Low levels of the Hulthén potential, bounded by tangent power laws

In the continuum in three dimensions, H = −½∇² + V(r) in atomic units, with V(r) = −0.01/(e^(0.01r) − 1). A level (n,ℓ) has n radial nodes and angular momentum ℓ. Bound (0,0), (0,1), (1,0), (1,1), (0,3), (2,0), (0,4), (1,3) and (3,0), with errors relative to each level's binding energy.

Bounds are rounded outwards (lower ones down, upper ones up). Errors and gaps come from the printed numbers.

Here V′ = 0.0001e^(0.01r)/(e^(0.01r) − 1)² is positive, and V″ = 0.000001(e^(0.01r) − 2e^(0.02r)/(e^(0.01r) − 1))/(e^(0.01r) − 1)². If V is a convex function of h(r), each tangent c + a h lies below V and bounds every level from below, by min–max. Concavity gives upper bounds. Any contact radius t is valid. The tables round the best t, and give the tangent's a and c, the level in the potential a h, and the bound that results. Errors are measured from the middle of the node count's intervals, in the last table.

For h = −1/r, rV″ + 2V′ = 0.000001(200 + r)e^(0.01r)/(e^(0.01r) − 1)² − 0.000002r e^(0.02r)/(e^(0.01r) − 1)³ is negative, so V is concave in h. Then a = 0.0001t²e^(0.01t)/(e^(0.01t) − 1)² and c = 0.0001t e^(0.01t)/(e^(0.01t) − 1)² − 0.01/(e^(0.01t) − 1). The Coulomb levels give E ≤ c − 0.5a²/N², with N = n + ℓ + 1. This is best where t³V′ = 0.0001t³e^(0.01t)/(e^(0.01t) − 1)² equals N².
level | N | t | a | c | level of a h | upper | error
(0,0) | 1 | 1 | 0.99999167 | 0.00498333 | −0.49999167 | −0.4950083 | 0.00085%
(0,1) | 2 | 4 | 0.99986668 | 0.00493334 | −0.12496667 | −0.1200333 | 0.0070%
(1,0) | 2 | 4 | 0.9998667 | 0.0049333 | −0.1249667 | −0.120033 | 0.014%
(1,1) | 3 | 9 | 0.999325 | 0.0048500 | −0.0554806 | −0.050630 | 0.059%
(0,3) | 4 | 16 | 0.997869 | 0.0047336 | −0.0311170 | −0.026383 | 0.065%
(2,0) | 3 | 9 | 0.999325 | 0.0048500 | −0.0554806 | −0.050630 | 0.075%
(0,4) | 5 | 25 | 0.994808 | 0.0045842 | −0.0197929 | −0.015208 | 0.14%
(1,3) | 5 | 25 | 0.994808 | 0.0045842 | −0.0197929 | −0.015208 | 0.36%
(3,0) | 4 | 16 | 0.997869 | 0.0047336 | −0.0311170 | −0.026383 | 0.25%

From below, V ≥ −1/r gives E ≥ −0.5/N²: −0.5000 for (0,0), −0.1250 for (0,1), −0.1250 for (1,0), −0.0556 for (1,1), −0.0313 for (0,3), −0.0556 for (2,0), −0.0200 for (0,4), −0.0200 for (1,3) and −0.0313 for (3,0).

A validated node count gives the true levels. They are shown with the gap between the best bounds above and the uncertified mean radius:
level | E between | envelope gap | ⟨r⟩
(0,0) | −0.4950126 and −0.4950124 | 1.0% | 1.50
(0,1) | −0.1200417 and −0.1200416 | 4.1% | 5.00
(1,0) | −0.1200501 and −0.1200499 | 4.1% | 6.00
(1,1) | −0.05065974 and −0.05065972 | 9.8% | 12.5
(0,3) | −0.0264001 and −0.0264000 | 19% | 18.0
(2,0) | −0.05066806 and −0.05066805 | 9.8% | 13.5
(0,4) | −0.0152296 and −0.0152295 | 31% | 27.7
(1,3) | −0.0152628 and −0.0152627 | 31% | 31.7
(3,0) | −0.0264501 and −0.0264499 | 19% | 24.1

Of the eight steps between these levels in order of energy, the envelopes prove (0,0) < (1,0), (0,1) < (2,0), (1,1) < (3,0) and (0,3) < (1,3). Concavity in −1/r itself (Baumgartner–Grosse–Martin) puts (1,0) below (0,1), (2,0) below (1,1) and (1,3) below (0,4), in fact by 8.4×10⁻⁶, 8.3×10⁻⁶ and 0.000033.